Gap of an XYZ ferromagnet at its factorizing field on the rectangular lattice

Spins ½ sit on the rectangular lattice (each site has 2 horizontal bonds and 2 vertical bonds). H sums a term h over the bonds: P + (1/2)Q on horizontal bonds and (1/2)P + (1/2)Q on vertical bonds, where P projects on |↑↑⟩ − 2|↓↓⟩ and Q on the singlet. Bound the least nonzero level Δ in the limit of large tori.

All bounds are rounded outwards (lower ones down, upper ones up). The percentage width comes from the printed bounds.

In Pauli matrices, h = 3/8 − (13/40)XX′ + (3/40)YY′ + (1/8)ZZ′ − (3/20)(Z + Z′) on horizontal bonds and h = 1/4 − (9/40)XX′ − (1/40)YY′ − (3/40)(Z + Z′) on vertical bonds. The two uniform products of |↑⟩ ± (√2/2)|↓⟩ have zero energy, and overlap by 1/3 per site.

Upper bounds. Call one ground state's spin 0 and the orthogonal spin 1. Then h on horizontal bonds gives 01 the energy 13/20 and 11 the energy 1/5, with amplitude 3/20 for 01 ↔ 10 and −√2/5 for 01 ↔ 11; h on vertical bonds gives 01 the energy 9/20 and 11 the energy 1/10, with amplitude −1/20 for 01 ↔ 10 and −√2/10 for 01 ↔ 11. Waves of a few flips become orthogonal to both ground states on large tori. One flip spread evenly over all sites costs 2 × 4/5 + 2 × 2/5 = 12/5. The normalized uniform waves of one flip, two on horizontal bonds and two on vertical bonds have the matrix [[12/5,−2√2/5,−√2/5], [−2√2/5,33/10,0], [−√2/5,0,18/5]], whose lowest level gives Δ ≤ 2.09. The best one-flip Bloch wave found gives Δ ≤ 1.81. Bloch waves of all configurations within 1 move of one flip (3 per cell, 0.02 s) give 1.76, and 97.7% of the best one's weight is on single flips. Allowing up to 5 moves gains nothing in the first 3 digits.

Lower bounds come from H² ≥ γH. In H², products of disjoint bonds are ≥ 0, and adjacent ones obey {h,h′} ≥ −c(h + h′), with c set by the worse parity sector of three spins:
horizontal then horizontal, on ↓↑↑, ↑↓↑, ↑↑↓, ↓↓↓: h + h′ = [[9,−5,0,−8], [−5,10,−5,0], [0,−5,9,−8], [−8,0,−8,32]]/20, {h,h′} = [[40,−45,89,−168], [−45,50,−45,80], [89,−45,40,−168], [−168,80,−168,512]]/400, c = 49/180
horizontal then vertical, on ↑↑↑, ↓↓↑, ↓↑↓, ↑↓↓: h + h′ = [[6,−8,0,−4], [−8,21,−5,0], [0,−5,10,−5], [−4,0,−5,13]]/20, {h,h′} = [[16,−56,60,−36], [−56,160,−105,57], [60,−105,50,−65], [−36,57,−65,80]]/400, c = 0.2018 ≤ 0.202
vertical then vertical, on ↑↑↑, ↓↓↑, ↓↑↓, ↑↓↓: h + h′ = [[4,−4,0,−4], [−4,13,−5,0], [0,−5,10,−5], [−4,0,−5,13]]/20, {h,h′} = [[8,−28,40,−28], [−28,80,−65,41], [40,−65,50,−65], [−28,41,−65,80]]/400, c = 3/20
Also (1/2)h ≤ h² ≤ h on horizontal bonds and h² = (1/2)h on vertical bonds. So the weakest bonds, the horizontal ones, are left with γ = 1/2 − 4 × 0.202 − 2 × 49/180 ≈ −0.85, which proves nothing.

Knabe's argument squares the star of bonds at each site, which counts each adjacent pair once and each h² twice. The star of 4 has gap ≥ 0.419. Then the weakest bonds, the horizontal ones, are left with γ = 0.419 + 0.419 − 1 ≈ −0.16, which proves nothing.
The squares of bonds have gap ≥ 0.712 (a root of 200x⁴ − 1300x³ + 2928x² − 2707x + 861). Square each instead, correct the count of h², and pay c for the adjacent pairs left over. Then the weakest bonds, the horizontal ones, are left with γ = 2 × 0.712 − 1 − 2 × 49/180 ≈ −0.12, which proves nothing.

A semidefinite program instead splits H² − γH, sharing out its nearby products and each P and Q among clusters so that every cluster's operator is ≥ 0:
clusters added | shapes so far | unknown weights | Δ ≥ | seconds
three connected sites | 3 | 8 | fails (≈ −0.57) | 0.02
a site with its neighbours and all their mutual bonds | 4 | 15 | 0.298 | 0.05
loops of 4 sites | 5 | 22 | 0.658 | 0.06
all connected sets of 4 | 13 | 76 | 0.658 | 0.1
all connected sets of 5 | 33 | 324 | 0.830 | 0.6
two loops with a common bond, up to 7 sites | 35 | 352 | 1.14 | 0.7
Without the products of disjoint bonds, the last row would give 0.298.

So 1.14 ≤ Δ ≤ 1.76, a width of 35% of the upper bound.